Ising model on the triangles-in-kagome lattice, with J₁, J₁′, J₂, J₃ and h

The infinite triangles-in-kagome lattice has sites (2,0), (0,2), (2,2) of type A and (−1,−1), (2,−1), (1,1), (2,1), (−1,2), (1,2) of type B, repeated with periods (4,0) and (0,4), with metric R² = x² + xy + y². Each site has a spin σ = ±1, and H = Σ J σᵢσⱼ − Σ h σᵢ, counting each pair once, with couplings labelled by symmetry class.

class | R² | example | pairs per site
1 | 1 | (2,0) to (1,1), A–B | 4/3
1′ | 1 | (1,1) to (2,1), B–B | 2/3
2 | 3 | (2,0) to (1,2), A–B | 2/3
3 | 4 | (2,0) to (0,2), A–A | 2/3

Bound the ground-state energy per site, E₀, for (J₁, J₁′, J₂, J₃, h) = (−4, −1, 2, −2, 1), (−4, 3, 1, 2, 1), (3, 1, −1, 1, 1) and (8, −5, −2, 5, 10).

With spatial averages M = ⟨σ⟩ and C = ⟨σᵢσⱼ⟩, the energy per site is E = (4/3)J₁C₁ + (2/3)J₁′C₁′ + (2/3)J₂C₂ + (2/3)J₃C₃ − (1/3)hM_A − (2/3)hM_B. An inequality that holds in every state of a small cluster can be averaged over all the cluster's symmetry images. That makes it a linear constraint on these moments in any configuration, periodic or not. Below, a, b, c, … are the values on a cluster's sites, in order, and brackets give the classes of their pairs. Each step adds a constraint that the last optimum violates, and minimizes E again. The steps were picked from a wider search, with the final certificate known.

For (−4, −1, 2, −2, 1), E = −(1/3)M_A − (2/3)M_B − (16/3)C₁ − (2/3)C₁′ + (4/3)C₂ − (4/3)C₃. Term by term, E ≥ −29/3 at the moments (M_A, M_B, C₁, C₁′, C₂, C₃) = (1, 1, 1, 1, −1, 1).
On the pair a (2,0), b (1,2) [types AB; in class 2], L₁ = ⟨(1−a)(1−b)⟩ = 1 − M_A − M_B + C₂ ≥ 0. It was −2 at the last optimum; now linear programming gives E ≥ −9 at (−1, 1, 1, 1, −1, 1).
On (2,0), (1,1) [types AB; in class 1], L₂ = ⟨(1+a)(1−b)⟩ = 1 + M_A − M_B − C₁ ≥ 0. It was −2; now E ≥ −26/3 at (0, 0, 1, 1, −1, 1).
On the triangle a (2,0), b (1,1), c (1,2) [types ABB; ab in class 1; bc in 1′; ac in 2], ⟨(a−b+c)²⟩ = 3 − 2C₁ − 2C₁′ + 2C₂ ≥ 1, as the sum is odd, so L₃ = 1 − C₁ − C₁′ + C₂ ≥ 0. It was −2; now E ≥ −22/3 at (0, 0, 1, −1, −1, 1).
On (2,0), (1,1), (2,1) [types ABB; ab, ac in 1; bc in 1′], (b+c−a)² ≥ 1 gives L₄ = 1 − 2C₁ + C₁′ ≥ 0. It was −2; now E ≥ −7 at (1, 1, 1, 1, 1, 1).
The certificate is E + 7 = (1/2)L₁ + (1/6)L₂ + (5/6)L₃ + (1/6)L₄ + 4(1 − C₁) + (4/3)(1 − C₃), in which no term is negative. From above, a search of periodic cells suggests σ = +1 everywhere. Per cell 0 of 12, 0 of 6, 0 of 6 and 0 of 6 pairs are antiparallel, which matches the optimum, so E₀ = −7.
Relative to the ordering energy (a uniformly random configuration’s energy minus this one’s), 7, the gap went 38%, 29%, 24%, 4.8%, 0, and dropping one constraint reopens it to 24% (L₃) or 4.8% (L₄). Dropping just L₁ or L₂ costs nothing. For general couplings the multipliers are h/2 on L₁, h/6 on L₂, (4J₂ − 3h)/6 on L₃, (4J₁′ + 4J₂ − 3h)/6 on L₄, (4h − 4J₁ − 4J₁′ − 6J₂)/3 on (1 − C₁) and −2J₃/3 on (1 − C₃). Varying J₁′ alone, the proof holds for −5/4 ≤ J₁′ ≤ 2.

For (−4, 3, 1, 2, 1), E = −(1/3)M_A − (2/3)M_B − (16/3)C₁ + 2C₁′ + (2/3)C₂ + (4/3)C₃. With L₁ to L₄, E ≥ −5 at (1, 1, 1, 1, 1, −1).
On (2,0), (1,1), (0,2) [types ABA; ab, bc in 1; ac in 3], (a−b+c)² ≥ 1 gives L₅ = 1 − 2C₁ + C₃ ≥ 0. It was −2; now E ≥ −25/6 at (−1/2, 1/2, 0, −1, −1, −1).
On (1,1), (2,1) [types BB; in class 1′], L₆ = ⟨(1−a)(1−b)⟩ = 1 − 2M_B + C₁′ ≥ 0. It was −1; now E ≥ −4 at (0, 0, 0, −1, −1, −1).
On (2,0), (2,1), (0,2) [types ABA; ab in 1; bc in 2; ac in 3], (a+b+c)² ≥ 1 gives L₇ = 1 + C₁ + C₂ + C₃ ≥ 0. It was −1; now E ≥ −11/3 at (1, 0, 0, −1, 0, −1).
The certificate is E + 11/3 = (1/3)L₁ + (11/6)L₄ + L₅ + (1/6)L₆ + (1/3)L₇. Take σ = −1 only where y ≡ 2 mod 4 (9-site cell). Per cell 4 of 12, 4 of 6, 6 of 6 and 4 of 6 pairs are antiparallel, and the moments are (−1/3, 1/3, 1/3, −1/3, −1, −1/3), so E₀ = −11/3.
Relative to the ordering energy, 11/3, the gap went 36%, 14%, 9.1%, 0, and dropping one constraint reopens it to 12% (L₁), 82% (L₄), 36% (L₅), 9.1% (L₆) or 9.1% (L₇).

For (3, 1, −1, 1, 1), E = −(1/3)M_A − (2/3)M_B + 4C₁ + (2/3)C₁′ − (2/3)C₂ + (2/3)C₃. With L₁ to L₇, E ≥ −19/3 at (1, 0, −1, −1, 1, −1).
On the sites of L₂, L₈ = ⟨(1−a)(1−b)⟩ = 1 − M_A − M_B + C₁ ≥ 0. It was −1; now E ≥ −6 at (0, 0, −1, −1, 1, −1).
On the sites of L₅, (a+b+c)² ≥ 1 gives L₉ = 1 + 2C₁ + C₃ ≥ 0. It was −2; now E ≥ −14/3 at (0, 0, −1, −1, 1, 1).
On the sites of L₇, (a+b−c)² ≥ 1 gives L₁₀ = 1 + C₁ − C₂ − C₃ ≥ 0. It was −2; now E ≥ −10/3 at (0, 0, −1, −1, −1, 1).
On the sites of L₄, (a+b+c)² ≥ 1 gives L₁₁ = 1 + 2C₁ + C₁′ ≥ 0. It was −2; now E ≥ −25/9 at (1/3, 1/3, −1/3, −1/3, 1, −1/3).
The certificate is E + 25/9 = (1/6)L₆ + (1/3)L₈ + (10/9)L₉ + (4/9)L₁₀ + (1/2)L₁₁ + (2/9)(1 − C₂). Take σ = −1 only where 2x + y ≡ 0 mod 4 (9-site cell). Per cell 8 of 12, 4 of 6, 0 of 6 and 4 of 6 pairs are antiparallel, which matches the optimum, so E₀ = −25/9.
Relative to the ordering energy, 25/9, the gap went 128%, 116%, 68%, 20%, 0, and dropping one constraint reopens it to 8.0% (L₆), 8.0% (L₈), 80% (L₉), 32% (L₁₀) or 20% (L₁₁). For general couplings the multipliers are h/6 on L₆, h/3 on L₈, (4J₁ − 4J₁′ + 2J₃)/9 on L₉, (4J₁ − 4J₁′ − 4J₃)/9 on L₁₀, (4J₁′ − h)/6 on L₁₁ and (4J₁′ + 4J₃ − 4J₁ − 6J₂)/9 on (1 − C₂). Varying h alone, the proof holds for 0 ≤ h ≤ 4.

For (8, −5, −2, 5, 10), E = −(10/3)M_A − (20/3)M_B + (32/3)C₁ − (10/3)C₁′ − (4/3)C₂ + (10/3)C₃. With L₁ to L₁₁, E ≥ −134/9 at (−1/3, 1, −1/3, 1, 1, −1/3).
On the sites of L₃, (a+b−c)² ≥ 1 gives L₁₂ = 1 + C₁ − C₁′ − C₂ ≥ 0. It was −4/3; now E ≥ −40/3 at (0, 1, 0, 1, 0, −1).
On (2,0), (0,2), (2,2) [types AAA; all pairs in class 3], (a+b+c)² ≥ 1 gives L₁₃ = 1 + 3C₃ ≥ 0. It was −2; now E ≥ −118/9 at (−1/3, 1, −1/3, 1, −1/3, −1/3).
The certificate is E + 118/9 = (10/3)L₈ + 3L₉ + (4/3)L₁₂ + (1/9)L₁₃ + (10/3)(1 − M_B) + 2(1 − C₁′). Take σ = −1 only where x − y ≡ 2 mod 4 (9-site cell). Per cell 8 of 12, 0 of 6, 4 of 6 and 4 of 6 pairs are antiparallel, which matches the optimum, so E₀ = −118/9.
Relative to the ordering energy, 118/9, the gap went 14%, 1.7%, 0, and dropping one constraint reopens it to 14% (L₁₂) or 1.7% (L₁₃). Dropping just L₈ or L₉ costs nothing. As C₂ = −1/3 + (1/2)L₉ − L₁₂ − (1/6)L₁₃ + (1 − C₁′), any configuration within ε of E₀ has −1/3 − (3/2)ε ≤ C₂ ≤ −1/3 + (1/2)ε.

The searches whose results were kept took 0.2 s.